Free energy of the spin-½ transverse-field Ising ferromagnet on the checkerboard lattice at T = 3

The infinite checkerboard lattice has sites A and B in each cell (x,y). The bonds are A–A(1,0), A–B, A–B(1,0), A–B(0,−1), A–B(1,−1), B–B(0,1) and their translates, where a bare letter means cell 0. Each site has Pauli matrices X, Y, Z, and H is the sum of −XᵢXⱼ over bonds and −2 Zᵢ over sites. Bound f = −T ln tr e^(−H/T) per site.

Bounds are rounded outwards (lower ones down, upper ones up). Gaps and their scale Δ come from the printed numbers, and Δ is rounded up.

Cover the lattice with copies of a tile of N sites. The product of their Gibbs states gives Nf ≤ −T ln tr e^(−H_tile/T) + ⟨cut bonds⟩ (Gibbs–Bogoliubov). For a lower bound, put bonds related by H's symmetries in one class, and divide each coupling in the tile by the share of its class that the tiles keep. H is then the mean of that tiling's symmetric images, and as f is concave in H, Nf is at least the scaled tile's free energy.

The tile 1 = A, 2 = B has these levels.
even number of ↓: on ↑↑, ↓↓, [−4, −1; −1, 4] gives −√17, √17
odd number of ↓: on ↑↓, ↓↑, [0, −1; −1, 0] gives −1, 1
The trace is e^(1.37437) + e^(1/3) + e^(−1/3) + e^(−1.3744) ≈ 6.3177, and the cut bonds average zero, so f ≤ −2.7650. It lacks a class of bond, and so gives no lower bound.

The tile 1 = B(0,−1), 2 = A(−1,0), 3 = A, 4 = B, repeated by (2,0) and (1,1), has these levels.
even number of ↓: the characteristic polynomial has the factor E³ + 4E² − 76E − 256, and the levels are −9.229, −3.265, 0 (×3), 2 (×2), 8.495
odd number of ↓: −8, 1 − √17 (×3), 2, 1 + √17 (×3)
With them unrounded, the trace is e^(3.08) + e^(8/3) + e^(1.09) + 3e^(1.04) + 3 + … ≈ 52.682, so f ≤ −2.9732. Scaling 1–2, 1–3, 2–3, 1–4, 2–4, 3–4 by 2 makes the trace e^(4.50) + e^(4.40) + e^(4/3) + 3e^(0.82) + 3 + … ≈ 186.66, so f ≥ −3.9220.

These are the bounds from the most compact tiles found, with times that leave out that search.
N | bonds kept | f ≥ | f ≤ | time
2 | 1 of 6 | – | −2.7650 | <0.01 s
4 | 6 of 12 | −3.9220 | −2.9732 | <0.01 s
8 | 14 of 24 | −3.7481 | −3.0125 | 0.03 s
10 | 18 of 30 | −3.7189 | −3.0197 | 0.4 s

Now order the sites by y, then x, then letter. Give each a shield, a few earlier sites, and let h be its bonds to earlier sites plus its field. By strong subadditivity, f is at least the mean over sites of ⟨h⟩ − T[S(site and shield) − S(shield)]. Each term alone is at least −T ln λmax(R), where R is e^(−h/T) traced over the site.
A has the earlier neighbours A(−1,0), B(1,−1), B(0,−1), and R has eigenvalues 2.582 (×6), 3.627 (×2). Its shield then grows by B(2,−1), B(−1,0).
B has the earlier neighbours A, A(−1,0), B(0,−1), and R has eigenvalues 2.582 (×6), 3.627 (×2). Its shield then grows by B(−1,0), B(−2,0).
So −(3/2) ln(3.627 × 3.627) gives f ≥ −3.87. The Markov entropy decomposition instead minimizes that mean over density matrices that agree wherever their images under H's symmetries overlap, with shields grown to k sites. Its gap to the best tiling's f ≤ −3.0197 is given relative to Δ = 1.40, the most that the best lower bound lets f lie below −T ln 2.
k | unknown averages | f ≥ | gap/Δ | time
3 | 67 | −3.5329 | 37% | 0.1 s
4 | 397 | −3.4840 | 33% | 0.8 s
5 | 1660 | −3.4742 | 32% | 21 s

These are some uncertified averages in the density matrices that attain those bounds, with a dash where none of them holds the sites.
average | k = 3 | k = 4 | k = 5
⟨XX⟩ on A, A(1,0) | 0.652 | 0.685 | 0.689
⟨XX⟩ on A, B | 0.675 | 0.681 | 0.684
⟨Z⟩ on A | 0.375 | 0.369 | 0.364
⟨XX⟩ on A, B(2,−1) | 0.772 | 0.692 | 0.678
⟨XX⟩ on A(−1,0), B(2,−1) | – | 0.795 | 0.858
⟨XX⟩ on B(1,−1), B(0,−1) | 0.807 | 0.684 | 0.684
⟨XX⟩ on B(0,−1), B(2,−1) | – | 0.793 | 0.672
⟨XX⟩ on B(0,−1), B(−1,0) | – | 0.863 | 0.864

With translations as the only lattice symmetry, k = 3 gives −3.5982. For comparison, the high-temperature series −T ln 2 − (7/2)T⁻¹ − 2T⁻² + (43/12)T⁻³ is no bound. It is set beside the bounds on f here.
T | k = 3 ≥ | tiles ≤ | series
12 | −8.661 | −8.564 | −8.621
6 | −4.879 | −4.652 | −4.781
3 | −3.533 | −3.019 | −3.336
3/2 | −3.343 | −2.556 | −3.200
3/4 | −3.338 | −2.470 | −0.248